Second-order bounds on the dipole moment μ_z of sulfur dioxide

Sulfur dioxide, SO₂, lies in the yz plane, with z pointing from S along the bisector of its two equal bonds. It has S–O = 1.46 Å and ∠OSO = 118°. Ĥ is the Coulomb Hamiltonian of 16 electrons (16 more are frozen) in 11 orbitals: 3b₂² 6a₁² 4b₂² 7a₁² 2b₁² 5b₂² 1a₂² 8a₁² of Hartree–Fock (RHF) in cc-pVDZ, and the 3 virtual combinations closest to the STO-3G space. Its rounded integrals define a finite-basis problem, not the continuum one. Energies are in Eh, with totals counted from E(RHF) = −547.177 Eh. The Fock levels are 3b₂ −1.386 (80% on O), 6a₁ −0.873 (57% on O), 4b₂ −0.685 (83% on O), 7a₁ −0.682 (62% on O), 2b₁ −0.650 (54% on O), 5b₂ −0.525 (100% on O), 1a₂ −0.499 (100% on O), 8a₁ −0.485 (69% on O), 3b₁ 0.072 (54% on S), 9a₁ 0.426 (55% on S) and 6b₂ 0.505 (63% on S). Percentages are uncertified weights of orbitals on sets of like atoms and, below, of vectors in excitations i → a of the RHF determinant (only the largest are listed).

ψ is the lowest of 2351 ¹A₁ states (in C₂v), and A is the dipole moment μ_z, Σqz over all charges q, about the centre of nuclear charge (in D). Operators are projected on these states. Enclose ⟨A⟩ in ψ with a width quadratic in the error of the trial states φ: configuration interaction truncated by excitation rank. A sharp floor under the second level may be used. Bounds are rounded outwards. Widths are taken from the printed bounds; other table entries, intermediate steps and diagnostics use unrounded values.

As exceptions, shares of the width and ratios quoted in the text come from the printed numbers. The bound s on the sine of φ's angle to ψ is rounded up.

The one-electron matrix of A has the rounded eigenvalues −3.48, −2.58, −1.79, −1.58, −1.52, −1.5, −0.68, −0.3, 1.65, 2.37, 4.31, and the frozen electrons add 9.23. Filling the unrounded ones from either end with 8 pairs gives A₋ = −17.7 ≤ A ≤ A₊ = 14.8. The second ¹A₁ level (55% 2b₁ → 3b₁), rounded down, is β = 0.260. A verified Cholesky factorization of Ĥ − β plus a rank-one term proves that only ψ lies below it (this step needs the whole matrix, and is not timed below). Let E and a be the means in φ, r = (Ĥ − E)φ, σ = ‖r‖ and f = (A − a)φ. By Temple and Eckart, the sine of φ's angle to ψ is at most s = σ/√(σ² + (β − E)²).

For x ⊥ φ, subtracting [Ĥ, |x⟩⟨φ| − |φ⟩⟨x|] from A leaves ⟨A⟩ unchanged since ψ is an eigenstate (the hypervirial theorem). In φ, the mean becomes a′ = a − 2⟨r, x⟩ and the spread ρ = ‖f − Kx‖, where K is Ĥ − E projected off φ. Splitting ψ along and across φ then puts ⟨A⟩ between a′ ∓ 2sρ + s²(A∓ − a′ ∓ 2σ‖x‖), and solving Kx ≈ f removes the term linear in s.

CISDTQ has E = −0.1219 and σ = 0.03866, so s = 0.03866/√(0.03866² + 0.3819²) ≈ 0.101. It has a = −1.999, ‖f‖ = 3.390 and ⟨r, f⟩ = 0.00154. On f, K has mean 0.85891 and root mean square 0.90212, so the best multiple is x = (0.85891/0.90212²) f = 1.06 f, with ρ = 3.390×√(1 − (0.85891/0.90212)²) ≈ 1.04. With x minimizing ρ among m vectors f, Kf, …:
m | ms | ρ | ‖x‖ | a′ | 2sρ | lower | upper
0 | – | 3.39 | 0 | −1.999 | 0.683 | −2.9 | −1.1
1 | 23 | 1.04 | 3.58 | −2.002 | 0.209 | −2.38 | −1.61
2 | 48 | 0.778 | 3.87 | −1.996 | 0.157 | −2.32 | −1.66
4 | 87 | 0.385 | 4.34 | −1.997 | 0.0776 | −2.24 | −1.74
8 | 140 | 0.0599 | 4.70 | −1.997 | 0.0121 | −2.18 | −1.81
16 | 210 | 0.00159 | 4.72 | −1.997 | 0.000321 | −2.17 | −1.82
32 | 340 | 5.26×10⁻⁷ | 4.72 | −1.997 | 1.06×10⁻⁷ | −2.17 | −1.82

At m = 8 the bounds are −1.997 − 0.0121 − 0.0101×(15.70 + 0.36) and −1.997 + 0.0121 + 0.0101×(16.80 + 0.36). The two terms in ρ are then 6.5% of the width, against 76% at m = 0. The last x is 50% 2b₁ → 3b₁, 15% 4b₂ → 6b₂ and 9.3% 8a₁ → 9a₁, and its largest contributions to a′ − a are 0.00032 (7a₁ 5b₂ 1a₂² 8a₁ → 3b₁² 9a₁² 6b₂), 0.00015 (4b₂ 5b₂ 1a₂² 8a₁ → 3b₁² 9a₁ 6b₂²) and 0.00014 (7a₁ 1a₂² 8a₁² → 3b₁² 9a₁ 6b₂²).

Diagonalization gives −1.997, from which these errors are counted. Each row uses the first m within 15% of its best width, and the last column divides its width by 0.405, the distance from RHF's −2.402 to the uncertified true −1.997 (A₋ or A₊ marks a bound no better than that):
φ | dimension | σ | s | error of a | of the last a′ | width at m = 0 | m used | lower | upper | relative width
RHF | 1 | 0.438 | 0.860 | −0.41 | 0.17 | 32 | 0 | A₋ | A₊ | 80
CISD | 94 | 0.182 | 0.441 | 0.022 | −0.0084 | 14 | 4 | −5.9 | 2.0 | 20
CISDT | 445 | 0.105 | 0.268 | −0.030 | −0.0026 | 6.1 | 8 | −3.3 | −0.6 | 6.7
CISDTQ | 1269 | 0.0387 | 0.101 | −0.0018 | −0.00038 | 1.8 | 8 | −2.18 | −1.81 | 0.91
CISDTQ5 | 2031 | 0.00980 | 0.0257 | −0.00013 | −1.8×10⁻⁵ | 0.38 | 16 | −2.008 | −1.985 | 0.057

For RHF the commutator gains less than 15%. From CISD to CISDTQ5, s falls 17-fold, the plain width 37-fold and the corrected one 340-fold. The RHF value, −2.4023, is first excluded by CISDTQ, and CISDTQ5 proves that correlation in this space raises ⟨A⟩ by 0.394 to 0.418 D. ⟨A⟩ is negative, as CISDT is the first to prove. Of the uncertified shift, 0.405, changes of occupation (chiefly 2b₁ −0.032, 1a₂ −0.069, 3b₁ +0.106, 9a₁ +0.045 and 6b₂ +0.034) supply 0.210. The other 0.195 is off-diagonal, A_pq times the density matrix, with its largest terms from 2b₁–3b₁ (2×1.68×0.0924 ≈ 0.31) and 8a₁–9a₁ (2×0.737×(−0.0643) ≈ −0.095).

Changing S–O from 1.46 Å, with new orbitals, CISDTQ5 gives:
S–O | RHF | range | s | m | ρ | a′ | lower | upper
1.30 Å | −1.72 | [−16, 15.4] | 0.0097 | 16 | 0.00033 | −1.4583 | −1.4597 | −1.4567
1.70 Å | −2.96 | [−20.3, 14.1] | 0.096 | 8 | 0.11 | −2.36 | −2.55 | −2.18
2.00 Å | −2.76 | [−24, 14.3] | 0.26 | 8 | 0.21 | −1.9 | −3.6 | −0.6
2.30 Å | −1.86 | [−27.7, 15.2] | 0.46 | 2 | 0.58 | −1 | −7.1 | 2.9

So ⟨A⟩ falls at each step up to 1.70 Å.